A bulk donor with uniaxial chiral spin–orbit coupling, in a Zeeman field

In effective atomic units, H = ½p² + (σ_xp_x + σ_yp_y) + ½σ_zp_z − ½σ_z − 1/r, with Pauli matrices σ. Enclose E, the second level with J_z = L_z + σ_z/2 = 1/2, in the 3D continuum.

Bounds, including intermediate ones, are rounded outwards (lower ones down, upper ones up), and each ε up to which W ≥ 0 is proved is rounded down. Gaps and percentages come from the printed numbers.

Without the attraction, H₀ has the lowest band ½p² − √(p_x² + p_y² + (½p_z − 0.5)²). At its minimum the spin makes an angle with the field whose cosine is 2/3, and the energy is E₀ = −1²/2 − 0.5²/1.5 = −2/3.

Giving 0.175p² to the attraction puts its second level in this sector, n = 2, at −0.125/0.35. Then the band of H₀ − 0.175p² starts at −1²/1.3 − 0.65·0.5²/1.5 ≥ −0.8776. Together, E ≥ −1.2348.

To prove E ≥ ε, show that H − ε has at most one negative eigenvalue. For a share t of the kinetic energy, write H − ε = [t(p² + λ²)/2 − 1/r] + W. The bracket is diagonal in the Sturmians, which are Coulomb functions with the common exponent λ and ⟨1/r⟩ = 1, here times i^ℓ. Its entries are tλn − 1, with n = radial nodes + ℓ + 1, so only the first few are negative. If W ≥ 0, then W ≥ WP(PWP)⁻¹PW for any projector P (Aronszajn), and with P on a few Sturmians that leaves a finite matrix.

Now P takes all Sturmians with n ≤ N. The upper bound is Rayleigh–Ritz's in the same shells, with its own λ, and both are checked in interval arithmetic.
N | functions | λ | t | lower | upper | gap/binding | seconds, given λ
2 | 4 | 1.5 | 0.28 | −1.13 | −0.62 | 1.8 | 0.01
3 | 9 | 1.2 | 0.28 | −1.018 | −0.883 | 0.49 | 0.01
5 | 25 | 1.2 | 0.235 | −0.9517 | −0.9372 | 0.052 | 0.01
7 | 49 | 1.2 | 0.23 | −0.94375 | −0.94272 | 0.0037 | 0.01
10 | 100 | 1.2 | 0.229 | −0.9432539 | −0.9432367 | 6.2e-5 | 0.03
14 | 196 | 1.2 | 0.22 | −0.943245213 | −0.943245144 | 2.5e-7 | 0.05
The binding energy obeys 0.276578477 ≤ E₀ − E ≤ 0.276578547, and relative gaps use its lower end. The earlier lower bound falls short of the best upper one by 105% (shared kinetic energy).

Keeping only the lowest angular momenta, at N = 10 and the same λ, with t searched afresh:
max ℓ | its weight in ψ at N = 14 (uncertified) | lower | upper
0 | 0.1834 | −1.27 | −0.62
1 | 0.4714 | −1.12 | −0.887
2 | 0.2757 | −1.017 | −0.915
3 | 0.0358 | −0.958 | −0.9346
4 | 0.0271 | −0.9498 | −0.9395

At N = 10 and λ = 1.2, a small t leaves more Sturmians with tλn < 1, and a large t makes W ≥ 0 fail sooner:
t | 1/(tλ) | W ≥ 0 is proved up to ε = | lower
0.02 | 41.7 | −0.6880 | none found
0.06 | 13.9 | −0.7318 | none found
0.1 | 8.33 | −0.7776 | −0.94341
0.229 | 3.64 | −0.9419 | −0.9432539
0.45 | 1.85 | −1.3248 | −1.325

The best Ritz function's moments (uncertified) are ⟨1/r⟩ ≈ 0.435, ⟨r⟩ ≈ 2.83, ⟨σ_xp_x + σ_yp_y⟩ ≈ −0.594, ⟨σ_zp_z⟩ ≈ −0.342 and ⟨σ_z⟩ ≈ 0.687.

Other levels, bounded the same way:
sector | level | lower | upper | level − E ≥ | ≤
J_z = −1/2 | 1 | −1.23961 | −1.23959 | −0.29637 | −0.29634
J_z = 3/2 | 1 | −1.03893 | −1.03892 | −0.09569 | −0.09567
J_z = −3/2 | 1 | −0.96079 | −0.96077 | −0.01755 | −0.01752
J_z = 1/2 | 1 | −1.50991 | −1.50990 | −0.56667 | −0.56665

Varying a factor on the coupling:
factor | E₀ | binding at least | at most
0.3 | −0.51125 | 0.13661 | 0.13662
0.7 | −0.56125 | 0.20240 | 0.20241
1 | −2/3 | 0.27657 | 0.27658
1.4 | −1.065 | 0.28283 | 0.28284